Moment hierarchy for the spin-1/2 XXZ model on the kagome lattice with fully connected hexagons, J = (1, 0.6, 0.6), Δ = 2

Spins 1/2 with Pauli matrices X, Y, Z sit on the infinite kagome lattice with fully connected hexagons. Its 2D cell has three sites (A1 to A3), and A2(0,−1) is A2 shifted by (0,−1) cells. Each cell's 15 bonds form three symmetry classes:
class 1, J₁ = 1: A1–A2, A1–A2(0,−1), A1–A3, A1–A3(1,−1), A2–A3, A2–A3(1,0) (making a connected net)
class 2, J₂ = 0.6: A1–A2(−1,0), A1–A2(1,−1), A1–A3(1,0), A1–A3(0,−1), A2–A3(0,1), A2–A3(1,−1) (second neighbours, making separate nets)
class 3, J₃ = 0.6: A1–A1(1,0), A2–A2(1,−1), A3–A3(0,1) (diameters of the hexagons, making chains)
H = Σ J (XᵢXⱼ + YᵢYⱼ + Δ ZᵢZⱼ) counts each bond once, with Δ = 2. Bound the ground-state energy per site, e.

Bounds and proved ranges are rounded outwards (lower ends down, upper ends up). Gaps and percentages come from the printed numbers.

Let t₁, t₂, t₃ be the means of ⟨XX + YY⟩ over each class and z₁, z₂, z₃ those of ⟨ZZ⟩ over each class. Then e = 2t₁ + 1.2 t₂ + 0.6 t₃ + 4z₁ + 2.4 z₂ + 1.2 z₃. Averaged over spin rotations about z, a bond has ⟨XX⟩ = ⟨YY⟩ = t/2. Squares give a first bound. Products are symmetrized, so that anticommuting strings cancel, and a string outside H is bounded by ±1.
Call A1 site 0 and A2, A3, A2(0,−1), A3(1,−1), A2(−1,0), A3(1,0), A3(0,−1), A2(1,−1), A1(1,0), A1(−1,0) sites 1 to 10, with T₁ = X₀X₁+X₀X₂+X₀X₃+X₀X₄+Y₀Y₁+Y₀Y₂+Y₀Y₃+Y₀Y₄, T₂ = X₀X₅+X₀X₆+X₀X₇+X₀X₈+Y₀Y₅+Y₀Y₆+Y₀Y₇+Y₀Y₈, T₃ = X₀X₉+X₀X₁₀+Y₀Y₉+Y₀Y₁₀, T₄ = Z₀Z₁+Z₀Z₂+Z₀Z₃+Z₀Z₄, T₅ = Z₀Z₅+Z₀Z₆+Z₀Z₇+Z₀Z₈ and T₆ = Z₀Z₉+Z₀Z₁₀. For V = 5.99 + 0.6 T₁ + 0.3 T₂ + 0.31 T₃ + T₄ + 0.51 T₅ + 0.54 T₆,
  0 ≤ V² = 35.8801 + 7.188 T₁ + 3.594 T₂ + 3.7138 T₃ + 11.98 T₄ + 6.1098 T₅ + 6.4692 T₆ + 0.36 T₁² + 0.36 T₁T₂ + 0.372 T₁T₃ + 1.2 T₁T₄ + 0.612 T₁T₅ + 0.648 T₁T₆ + 0.09 T₂² + 0.186 T₂T₃ + 0.6 T₂T₄ + 0.306 T₂T₅ + 0.324 T₂T₆ + 0.0961 T₃² + 0.62 T₃T₄ + 0.3162 T₃T₅ + 0.3348 T₃T₆ + T₄² + 1.02 T₄T₅ + 1.08 T₄T₆ + 0.2601 T₅² + 0.5508 T₅T₆ + 0.2916 T₆².
On average T₁ = 4t₁, T₂ = 4t₂, T₃ = 2t₃, T₄ = 4z₁, T₅ = 4z₂, T₆ = 2z₃, T₁² ≤ 16 + 4t₁ + 4t₂ − 8z₁, T₁T₂ ≤ 16 + 4t₁ + 4t₃, T₁T₃ ≤ 8 + 4t₂, T₁T₄ = −4t₁, T₁T₅ = 0, T₁T₆ = 0, T₂² ≤ 24 + 4t₂ − 8z₂, T₂T₃ ≤ 8 + 4t₁, T₂T₄ = 0, T₂T₅ = −4t₂, T₂T₆ = 0, T₃² ≤ 8 − 4z₃, T₃T₄ = 0, T₃T₅ = 0, T₃T₆ = −2t₃, T₄² ≤ 8 + 4z₁ + 4z₂, T₄T₅ ≤ 8 + 4z₁ + 4z₃, T₄T₆ ≤ 4 + 4z₂, T₅² ≤ 12 + 4z₂, T₅T₆ ≤ 4 + 4z₁ and T₆² ≤ 4, so 27.576 t₁ + 16.44 t₂ + 8.198 t₃ + 55.3232 z₁ + 33.0796 z₂ + 16.634 z₃ ≥ −81.7637.
Multiplying by 0.0723 gives e ≥ −5.91152 + R, with the remainder R = 0.00626 t₁ + 0.01139 t₂ + 0.00729 t₃ + 0.00014 z₁ + 0.00835 z₂ − 0.00264 z₃ (rounded away from zero). Since t₁ ≥ −2, t₂ ≥ −2, t₃ ≥ −2, z₁ ≥ −1, z₂ ≥ −1 and z₃ ≤ 1, R ≥ −0.06101. So e ≥ −5.9726.

Any state bounds e from above. These repeat a unit along the given cell vectors, perhaps with commuting or disjoint gates on top, so that interval arithmetic can evaluate them on the infinite lattice.
optimized unit | repeated by | e ≤
six unentangled spins | (1,0) (1,−2) | −1.7333
six spins with 30 commuting gates exp(−iθSᶻSᶻ), one a bond, in local axes | (1,0) (1,−2) | −2.2442
one 12-site cluster | (2,0) (0,2) | −2.3101
one 12-site cluster joined by three 4-site gates | (2,0) (0,2) | −2.3691

The matrix ⟨P†Q⟩ over any list of operators is positive semidefinite in every state. A ground state averaged over symmetries keeps its energy, so entries can be equated under translations and 12 point operations, and many vanish or coincide by spin symmetries and time reversal. Optimizing over the remaining entries, or moments, is a semidefinite program, whose dual certificate is verified in interval arithmetic. The list is centred on A1, with 1 included, and reach is the sum of an operator's sites' distances from the centre, in bonds. For example, with A1, A2, A2(−1,0), A1(1,0) as sites 0 to 3, the matrix's real part includes
P \ Q | X₀ | X₁ | X₂ | iZ₀Y₂ | iZ₀Y₃
X₀ | 1 | (1/2)t₁ | (1/2)t₂ | (1/2)t₂ | (1/2)t₃
X₁ | (1/2)t₁ | 1 | ⟨X₁X₂⟩ | 0 | 0
X₂ | (1/2)t₂ | ⟨X₁X₂⟩ | 1 | −z₂ | 0
iZ₀Y₂ | (1/2)t₂ | 0 | −z₂ | 1 | ⟨Y₂Y₃⟩
iZ₀Y₃ | (1/2)t₃ | 0 | 0 | ⟨Y₂Y₃⟩ | 1

rung | operators added (how many) | moments | e ≥ | relative gap to −2.3691 | seconds
1 | X, Y, Z to reach 1 (33); H's own bond strings to reach 1 (30) | 18 | −3.1565 | 33% | <0.1
2 | X, Y, Z to reach 2 (123); H's own bond strings to reach 3 (234) | 1038 | −3.0543 | 29% | 2
3 | other Pauli strings on bonds to reach 2 (192) | 1340 | −2.8564 | 21% | 2
4 | X, Y, Z to reach 5 (717); other Pauli strings on bonds to reach 3 (468) | 2424 | −2.8294 | 19% | 14

Starting from rung 3's −2.8564, each group of operators is either dropped or extended by one shell, and the extensions' gains were used to choose rung 4:
operators | e ≥ if dropped | next reach (how many) | moments | e ≥ if extended
X, Y, Z | −3.0508 | 3 (267) | 1408 | −2.8359
H's own bond strings | −2.8817 | not run | – | –
other Pauli strings on bonds | −3.0543 | 3 (468) | 2148 | −2.8390
Dropping other Pauli strings on bonds costs most, 0.1979 or 41% of that rung's gap. Of the extensions that were run, that of X, Y, Z gains most, 0.0205 or 4.2% of that rung's gap.

Rung 4 raises the −5.9726 worked out above to −2.8294, with a separate certificate that isn't printed. So −2.8294 ≤ e ≤ −2.3691, which is 0.6358 to 1.0961 below the unentangled state's −1.7333. Minimizing and maximizing a mean under rung 3 and e ≤ −2.3691 bounds it too.
symmetry-averaged mean | rung 4, uncertified | best trial state | proved range
t₁ | −0.596 | −0.417 | −0.667 to −0.026
t₂ | −0.038 | −0.034 | −0.645 to 0.572
t₃ | −0.142 | −0.137 | not run
z₁ | −0.333 | −0.288 | not run
z₂ | −0.031 | 0.085 | not run
z₃ | −0.083 | −0.386 | −0.912 to 0.674
XX on A1–A1(0,1) (2 steps) | 0.129 | not run | −0.294 to 0.532
XX on A1–A2(1,0) (2 steps) | 0.034 | not run | −0.292 to 0.372
XX on A1–A1(1,−2) (3 steps) | −0.024 | not run | −0.760 to 0.746
XX on A1–A1(0,2) (3 steps) | 0.034 | not run | not run
XX on A1–A1(1,−3) (4 steps) | −0.006 | not run | not run

At other values of Δ, rung 3 and a state with commuting gates, its repeating unit and angles chosen afresh for each row, give these bounds, beside some of the rung's uncertified means:
Δ | e ≥ | e ≤ | relative gap | z₁ | z₂ | z₃ | XX on A1–A1(0,1)
0.5 | −1.7798 | −1.3263 | 34% | −0.31 | 0.001 | −0.08 | 0.18
1 | −2.1230 | −1.5449 | 37% | −0.33 | 0.002 | −0.09 | 0.17
1.5 | −2.4846 | −1.8801 | 32% | −0.33 | −0.01 | −0.10 | 0.16
2.5 | −3.2359 | −2.6268 | 23% | −0.33 | −0.03 | −0.11 | 0.15
3 | −3.6216 | −3.0193 | 20% | −0.33 | −0.03 | −0.12 | 0.14
4 | −4.4076 | −3.8237 | 15% | −0.33 | −0.04 | −0.12 | 0.12